Temple's bound by hand for the lowest S level of (p̄, K⁻, ⁷Li)

Particle 1 is an antiproton of mass 1.901, 2 is a kaon of mass 1, and 3 is a ⁷Li nucleus of mass 13.23, idealized as nonrelativistic point charges in continuous space. With ħ, e and the kaon's mass set to 1,
H = p₁²/3.802 + p₂²/2 + p₃²/26.46 − 3/r₁ − 3/r₂ + 1/r₁₂,
where r₁ and r₂ are measured from particle 3 and p₃ = −p₁ − p₂.
The S sector has L = 0 and even parity. Its continuum starts at E∞ = −7.47974588…, the 1s energy of (p̄, ⁷Li), whose reduced mass is about 1.662. Enclose its lowest level E₁ with a single exponential, relative to the binding energy B = E∞ − E₁.

Bounds are rounded outwards (lower ones down, upper ones up). Gaps and the final percentages come from the printed numbers.

Removing the recoil. Particle 3's kinetic energy and a share of particle 1's attraction form a hydrogenic problem, so p₃²/26.46 − 0.377/r₁ ≥ −13.23 × 0.377²/2. That leaves an atom with a fixed centre:
H ≥ H′ = p₁²/3.802 + p₂²/2 − 2.623/r₁ − 3/r₂ + 1/r₁₂ − 0.94018…

The next level. Removing the positive term 1/r₁₂ lowers the first levels to −11.9797… (1s1s), −8.6047… (1s2s) and −7.9797… (1s3s). On 1s1s and 1s2s, r₁₂ has the matrix D ≈ [0.59832, −0.16851; −0.16851, 2.0276], and by Cauchy–Schwarz 1/r₁₂ is at least the operator that is D⁻¹ on them and 0 elsewhere (Bazley's projection). Adding D⁻¹ to their energies gives [−10.2683, 0.1422; 0.1422, −8.0997], with eigenvalues −10.278 and −8.090. 1s3s and the higher states stay put, so, rounding down, E₂ ≥ −8.1. With no level in between, (H − E₁)(H + 8.1) ≥ 0, which is Temple's E₁ ≥ ⟨H⟩ − σ²/(−8.1 − ⟨H⟩) for a state with ⟨H⟩ < −8.1 and variance σ².

An uncorrelated function. Take φ = exp(−4.9r₁ − 2.4r₂), with θᵢ the angle at particle i:
Hφ/φ ≈ −10.32019 − 0.0520389/r₁ − 0.418594/r₂ + 1/r₁₂ − (8/9) cos θ₃.
Here ⟨1/r₁⟩ = 4.9, ⟨1/r₂⟩ = 2.4, ⟨1/r₁₂⟩ ≈ 1.96646 and ⟨cos θ₃⟩ = 0, so ⟨H⟩ ≈ −10.32019 − 0.25499 − 1.00463 + 1.96646 = −9.61335, which rounds up to −9.613. Also ⟨1/r₁₂²⟩ ≈ 6.75534, ⟨1/r₁²⟩ = 48.02, ⟨1/(r₁r₁₂)⟩ ≈ 10.4889, ⟨1/r₂²⟩ = 11.52, ⟨1/(r₂r₁₂)⟩ ≈ 6.46149, ⟨cos² θ₃⟩ = 1/3 and ⟨cos θ₃/r₁₂⟩ ≈ 0.355505. The covariances of 1/r₁, 1/r₂, 1/r₁₂ and cos θ₃ are
[24.010, 0, 0.85325, 0; 0, 5.7600, 1.7420, 0; 0.85325, 1.7420, 2.8884, 0.35551; 0, 0, 0.35551, 0.33333].
Weighted by the coefficients in Hφ/φ, the diagonal gives 0.0650 + 1.0093 + 2.8884 + 0.2634 and the cross terms −2.1792, so σ² ≈ 2.047. Subtracting 2.047/1.513 gives −10.966 ≤ E₁ ≤ −9.613.

A correlated function. Take φ = exp(−5r₁ − 2.6r₂ + 0.3r₁₂):
Hφ/φ ≈ −11.22446 + 0.008124/r₁ − 0.2035/r₂ + 0.5422/r₁₂ + 0.7891 cos θ₁ + 0.78 cos θ₂ − 0.9826 cos θ₃.
Here ⟨1/r₁⟩ ≈ 4.870, ⟨1/r₂⟩ ≈ 2.351, ⟨1/r₁₂⟩ ≈ 1.861, ⟨cos θ₁⟩ ≈ 0.4321, ⟨cos θ₂⟩ ≈ 0.8310 and ⟨cos θ₃⟩ ≈ −0.04986, so ⟨H⟩ ≈ −11.22446 + 0.03956 − 0.47843 + 1.00903 + 0.34097 + 0.64818 + 0.04899 = −9.61616, which rounds up to −9.616. The covariances of 1/r₁, 1/r₂, 1/r₁₂, cos θ₁, cos θ₂ and cos θ₃ are
[24.08, −0.09966, 0.8638, −0.6056, 0.3322, 0.06988; −0.09966, 5.716, 1.661, 0.3322, −0.3175, 0.01905; 0.8638, 1.661, 2.508, −0.09545, −0.1836, 0.3322; −0.6056, 0.3322, −0.09545, 0.2711, −0.03671, −0.2329; 0.3322, −0.3175, −0.1836, −0.03671, 0.08444, −0.06350; 0.06988, 0.01905, 0.3322, −0.2329, −0.06350, 0.3291].
Weighted by the coefficients in Hφ/φ, the diagonal gives 0.0016 + 0.2367 + 0.7373 + 0.1688 + 0.0514 + 0.3177 and the cross terms −0.5392, so σ² ≈ 0.974. Subtracting 0.974/1.516 gives −10.259 ≤ E₁ ≤ −9.616.

For scale, a separate calculation with 91 Hylleraas terms gives −9.666731 ≤ E₁ ≤ −9.666687, whose upper end gives B ≈ 2.19. These are several choices of exp(−αr₁ − βr₂ + γr₁₂), some tuned on a coarse grid:
choice | α, β, γ | E₁ ≤ | σ² | E₁ ≥ | gap/B
hydrogenic | 4.9864…, 2.7891…, 0 | −9.463 | 3.06 | −11.71 | 1.0
tuned for ⟨H⟩ at γ = 0 | 4.8, 2.2, 0 | −9.632 | 2.3242 | −11.150 | 0.69
tuned for Temple at γ = 0 | 4.9, 2.4, 0 | −9.613 | 2.047 | −10.966 | 0.62
tuned for ⟨H⟩ | 4.9, 2.3, 0.1 | −9.638 | 1.562 | −10.654 | 0.46
tuned for Temple | 5, 2.6, 0.3 | −9.616 | 0.974 | −10.259 | 0.29
exact cusps | 4.9864…, 2.7891…, 0.6552… | −9.522 | 2.22 | −11.084 | 0.71

One more term, ψ = (1 + t f) exp(−5r₁ − 2.6r₂ + 0.3r₁₂), with t chosen for the lower bound:
f | t | E₁ ≤ | σ² | E₁ ≥ | gap/B
r₁₂² | −0.1 | −9.597 | 0.834 | −10.155 | 0.25
r₁r₂ cos θ₃ | 0.4 | −9.644 | 0.522 | −9.983 | 0.15
(r₁ − r₂)² | 0.04 | −9.621 | 0.939 | −10.239 | 0.28
r₂² | 0.31 | −9.601 | 0.855 | −10.171 | 0.26
The table leaves out f = r₁₂, r₁r₂, r₁, r₂ and (r₁₂ − r₂), each of which removes under 3% of the lower bound's error. For f = r₁r₂ cos θ₃, in Lehmann's form, E₁ ≥ −8.1 + ‖(H + 8.1)ψ‖²/⟨ψ|H + 8.1|ψ⟩ ≈ −8.1 − (3.2729 − 1.8559t + 2.2334t²)/(1.5161 + 0.12370t − 0.19916t²), which at t = 0.4 is at least −9.983.

Measured from −9.666687, that function's upper bound is 1.0% of B higher and its lower bound 14% lower, against 110% without repulsion. Bazley's small matrix itself gives E₁ ≥ −10.28, which is 28% lower.